Three electrons in a lattice of three wells, in one dimension

Three electrons (ħ = m = 1) move in the continuum between hard walls at x = ±3, in the potential v(x) = −2 cos(πx). They have the softened Coulomb repulsion w(r) = 1/√(r² + 1). E is the lowest doublet, and E′ the lowest quartet.

Bounds, including those on w, one-electron levels and Onsager's cost, are rounded outwards (lower ones down, upper ones up). Gaps and the percentage recovered come from the printed numbers.

The lowest one-electron levels are:
orbital | free wavenumber | energy to first order in v | certified at least
1 | (1/6)π | 0.137 + 0 | −0.281
2 | (1/3)π | 0.548 + 0 | −0.031
3 | (1/2)π | 1.234 − 1.000 | 0.142
4 | (2/3)π | 2.193 + 0 | 2.562
5 | (5/6)π | 3.427 + 0 | 3.612
Dropping w gives E ≥ −2 × 0.281 − 0.031 = −0.593, and w ≥ w(6) ≥ 0.164 for each of three pairs raises that to −0.101.

Onsager: w is positive definite, so the three electrons with countercharges 1, 1 and 1 at −2, 0 and 2 have energy ≥ 0, self-terms included. In place of their repulsion, v gains w(|x + 2|) + w(|x|) + w(|x − 2|), at a cost of ½(3 + 1² + 1² + 1²)w(0) + 2w(2) + w(4) ≤ 4.137. The new levels give E ≥ 2 × 1.487 + 1.633 − 4.137 = 0.470, recovering 74% of w's effect (about 1.43).

A preliminary trial state gives E ≤ 0.84. Bazley's inequality w ≥ P[P(w + c)⁻¹P]⁻¹P − c holds for any projection P and shift c > 0. If P keeps the orbital products with energy under the cutoff 0.84 + 3c, all others stay at or above 0.84, and a finite matrix gives the bound. Projected singly, the pairs in the orbitals (1,1,2), even or odd under exchange, would trade means for harmonic means:
pair | number | ⟨w⟩ | 1/⟨1/(w + 0.7)⟩ − 0.7
(1,1) even | 1 | 0.679 | 0.635
(1,2) odd | 1.5 | 0.519 − 0.118 ≈ 0.401 | 0.385
(1,2) even | 0.5 | 0.519 + 0.118 ≈ 0.637 | 0.601
First order is about −0.593 + 0.679 + 1.5 × 0.401 + 0.5 × 0.637 ≈ 1.006. The cutoff 2.94 keeps 17 doublets and gives 0.836. The best trial state's main configurations in the first eight orbitals have these uncertified weights.
orbitals | energy | in that matrix's lowest state | in the best trial state
(1,1,2) | −2 × 0.281 − 0.031 = −0.593 | 0.7705 | 0.7701
(1,2,3) | −0.281 − 0.031 + 0.142 = −0.170 | 0.2054 | 0.2052
(2,3,3) | −0.031 + 2 × 0.142 = 0.253 | 0.0231 | 0.0232
(1,1,4) | −2 × 0.281 + 2.562 = 2.000 | 0.0008 | 0.0008
(1,2,5) | −0.281 − 0.031 + 3.612 = 3.300 | left out | 0.0003
all others | – | 0.0002 | 0.0004

Rayleigh–Ritz gives upper bounds, and gaps are relative to w's effect, 1.43.
c | cutoff | states | lower | upper | gap | time
0.7 | 2.94 | 17 | 0.8365 | 0.8423 | 0.41% | 70 ms
2 | 6.84 | 50 | 0.83969 | 0.84002 | 0.023% | 90 ms
5 | 15.84 | 176 | 0.8399298 | 0.8399378 | 0.00056% | 0.14 s
At the fixed cutoff 6.84, c = 0.1 gives 0.83887, c = 1 gives 0.83950, c = 2 gives 0.83969 and c = 2.2 gives only the omitted states' 6.84 − 3 × 2.2 = 0.24. Altogether 0.8399298 ≤ E ≤ 0.8399378.

The same method encloses the other state.
state | bound without w | main orbitals and weight | lower | upper | minus E
lowest quartet | −0.170 | (1,2,3), over 99% | 1.044523 | 1.044541 | [0.2045852, 0.2046112]

Other repulsions give:
w | E | E′ − E
0.1/√(r² + 1) | [−0.43434, −0.43433] | [0.38708, 0.38710]
0.25/√(r² + 1) | [−0.20510, −0.20509] | [0.34059, 0.34062]
0.5/√(r² + 1) | [0.15874, 0.15875] | [0.28062, 0.28064]
1.5/√(r² + 1) | [1.48766, 1.48767] | [0.15881, 0.15883]